Free energy of the two-species Widom–Rowlinson gas on a two-dimensional net with coordination 5 and 6

The infinite net has sites A, B and C in each cell (x,y). The bonds are A–A(0,1), A–B(−1,−1), A–B(−1,1), A–C, A–C(0,−1), B–B(0,1), B–C, C–C(0,1) and their translates, where a bare letter means cell 0. Each site is empty (0, with n = 0) or holds a particle a or b (n = 1). cᵢⱼ is 1 for two particles of different species and otherwise 0. The Boltzmann weight has a factor (1 − cᵢⱼ) for each bond and (1/5)^nᵢ for each site. Z sums these weights on a box of N sites with free boundaries. Bound p = lim (ln Z)/N, which is −βf per site.

Bounds are rounded outwards (lower ones down, upper ones up). Gaps and percentages come from the printed numbers.

Give the states 0, a, b independent probabilities (5/6, 1/6, 0) on every site, which breaks no exclusion. By Gibbs–Bogoliubov, p is at least any state's entropy plus its mean log weight, here 0.4506 + (1/6) ln(1/5), so p ≥ 0.1823.

Order the sites by y, then x, then letter, and write the weight as a product of one factor W per site, which depends on that site and on a few earlier ones, its shield. Summing over the last site turns its W into a number R(shield), and so on backwards, so each site multiplies Z by between min R and max R. Moving a positive factor from some sites in one W to their translates in another leaves p unchanged, and can make R more even. Each site is numbered 0, and its shield 1, 2, … is the first k of its list, but always includes those before the semicolon, with which it interacts.
A: C(0,−1), A(0,−1), B(−1,−1); B(−1,0), A(1,−1), B(0,−1), C(−1,0), A(−1,0)
B: A(1,−1), B(0,−1); A, C(0,−1), C(1,−1), B(−1,0), A(2,−1), B(1,−1)
C: B, A, C(0,−1); B(−1,0), C(1,−1), A(1,−1), B(0,−1), C(−1,0)
Shield states are listed up to permuting the species. States that break an exclusion within the shield cannot occur, and are left out.

With nothing moved, only the sites that interact with site 0 matter.
A: With the exclusion already obeyed on 1–2, W = (1 − c₀₁)(1 − c₀₂)(1 − c₀₃) · (1/5)^n₀, so R(000) = 1 + 2×1/5 = 7/5, R(0ab) = R(a0b) = R(aab) = 1, and otherwise R = 6/5.
B: W = (1 − c₀₁)(1 − c₀₂) · (1/5)^n₀, so R(00) = 1 + 2×1/5 = 7/5, R(0a) = R(a0) = R(aa) = 1 + 1/5 = 6/5, R(ab) = 1.
C: With the exclusion already obeyed on 2–3, W = (1 − c₀₁)(1 − c₀₂)(1 − c₀₃) · (1/5)^n₀, so R(000) = 1 + 2×1/5 = 7/5, R(a0b) = R(ab0) = R(abb) = 1, and otherwise R = 6/5.
Hence 1 × 1 × 1 ≤ e^(3p) ≤ 7/5 × 7/5 × 7/5, and 0.000 ≤ p ≤ 0.337.

At k = 2, move factors from 3 of A to 0 of B; 1 of B to 0 of A; 2 of C to 0 of A; 3 of C to 0 of C and 2,3 of C to 0,1 of A.
A: With the exclusion already obeyed on 1–2, W = (1 − c₀₁)(1 − c₀₂)(1 − c₀₃) · (1/5)^n₀ · (8/7)^n₃ · (6/7)^(2n₀ − n₀n₁), so R(000) = 1 + 2×0.147 = 1.294, R(00a) = R(0aa) = 1.143 + 0.168 = 1.311, R(0a0) = 1 + 0.147 = 1.147, R(0ab) = R(a0b) = R(aab) = 1.143, R(a00) = R(aa0) = 1 + 0.171 = 1.171, R(a0a) = R(aaa) = 1.143 + 0.196 = 1.339.
B: W = (1 − c₀₁)(1 − c₀₂) · (1/5)^n₀ · (7/8)^n₀ · (7/6)^n₁, so R(00) = 1 + 2×7/40 = 27/20, R(0a) = 1 + 7/40 = 47/40, R(a0) = R(aa) = 7/6 + 49/240 = 329/240, R(ab) = 7/6.
C: With the exclusion already obeyed on 2–3, W = (1 − c₀₁)(1 − c₀₂)(1 − c₀₃) · (1/5)^n₀ · (7/6)^(−n₀ + n₂ − n₂n₃ + n₃), so R(000) = 1 + 2×6/35 = 47/35, R(a00) = 1 + 6/35 = 41/35, R(a0b) = R(ab0) = R(abb) = 7/6, and otherwise R = 41/30.
Hence, rounding outwards, 1.142 × 7/6 × 7/6 ≤ e^(3p) ≤ 1.339 × 329/240 × 41/30, and 0.147 ≤ p ≤ 0.307.

At k = 4, move factors from 1 of A to 0 of C; 1 of B to 0 of A; 2 of B to 0 of B; 1 of C to 0 of B; 1,2 of B to 0,4 of A and 2,3 of A to 0,4 of A.
A: With the exclusion already obeyed on 1–2, 2–4 and 3–4, W = (1 − c₀₁)(1 − c₀₂)(1 − c₀₃) · (1/5)^n₀ · (7/6)^(−c₀₄ + n₁) · (7/8)^(n₀ − n₀n₄) · (5/6)^(c₀₄ − c₂₃), so R(0000) = 27/20, R(000a) = 47/35, R(00a0) = R(0a00) = R(0aa0) = 47/40, R(00aa) = R(0a0a) = R(0aaa) = R(0ab0) = 6/5, R(a000) = R(a0a0) = R(aa00) = R(aaa0) = 329/240, R(a00b) = 4/3, R(a0b0) = R(a0bb) = 7/6, and otherwise R = 7/5.
B: With the exclusion already obeyed on 2–4 and 3–4, W = (1 − c₀₁)(1 − c₀₂) · (1/5)^n₀ · (8/7)^(−n₀ + n₁ − n₁n₂ + n₂) · (6/7)^(−c₁₂ + n₀), so R(0000) = R(000a) = R(00a0) = R(00aa) = 1 + 2×3/20 = 13/10, R(ab00) = R(ab0b) = R(aba0) = R(abb0) = R(abbb) = 4/3, and otherwise R = 46/35.
C: With the exclusion already obeyed on 2–3, W = (1 − c₀₁)(1 − c₀₂)(1 − c₀₃) · (1/5)^n₀ · (6/7)^(n₀ − n₁). The 32 sums run from R(a0b0) = 7/6 to R(a000) = 7/6 + 1/5 = 41/30.
Hence 7/6 × 13/10 × 7/6 ≤ e^(3p) ≤ 7/5 × 4/3 × 41/30, and 0.190 ≤ p ≤ 0.313.

Next, arbitrary moved factors are optimized for each side separately, the lower one by a local search. The upper bound is then the Markov entropy decomposition, which replaces the entropy per site by that of a site given its shield. Gaps are relative to Δ ≈ 0.261, the midpoint of the best bounds.
k | shield states | p ≥ | p ≤ | gap/Δ | time
2 | 27 | 0.253 | 0.283 | 11% | 0.2 s
3 | 36 | 0.253 | 0.282 | 11% | 0.3 s
4 | 79 | 0.2567 | 0.2624 | 2.2% | 0.4 s
5 | 217 | 0.2584 | 0.2616 | 1.2% | 0.6 s
6 | 507 | 0.2597 | 0.2610 | 0.50% | 2 s
7 | 1,269 | 0.26038 | 0.26077 | 0.15% | 6 s
8 | 3,034 | 0.26045 | 0.26068 | 0.088% | 35 s

Adding B(−1,0) for A, C(0,−1) for B and B(−1,0) for C at k = 4 divides the gap by 5.1, while adding A for B at k = 3 removes 3.3% of it. The Bethe approximation, 0.25948, lies 0.37% of Δ below the best lower bound. At k = 6, the upper bound is 0.337 with nothing moved, 0.2989 with one-site factors, 0.2616 with pairs, 0.2611 with triples and 0.2610 with four-site factors, as with all factors.

The local distribution that attains the k = 8 upper bound has, uncertified, ⟨nᵢ⟩ = 0.188, against 0.167 in the product state. With the weight (1/5)^(nᵢ) changed to w^(nᵢ), w = 4/21 gives p ≤ 0.25162 and w = 21/100 gives p ≤ 0.26999. As p is convex in ln w, with slope ⟨nᵢ⟩, chords to p ≥ 0.26045 prove 0.180 ≤ ⟨nᵢ⟩ ≤ 0.196, averaged over sites. For the entropy s = p − ⟨nᵢ⟩ ln(1/5) that means 0.550 ≤ s ≤ 0.577, out of ln 3 = 1.099.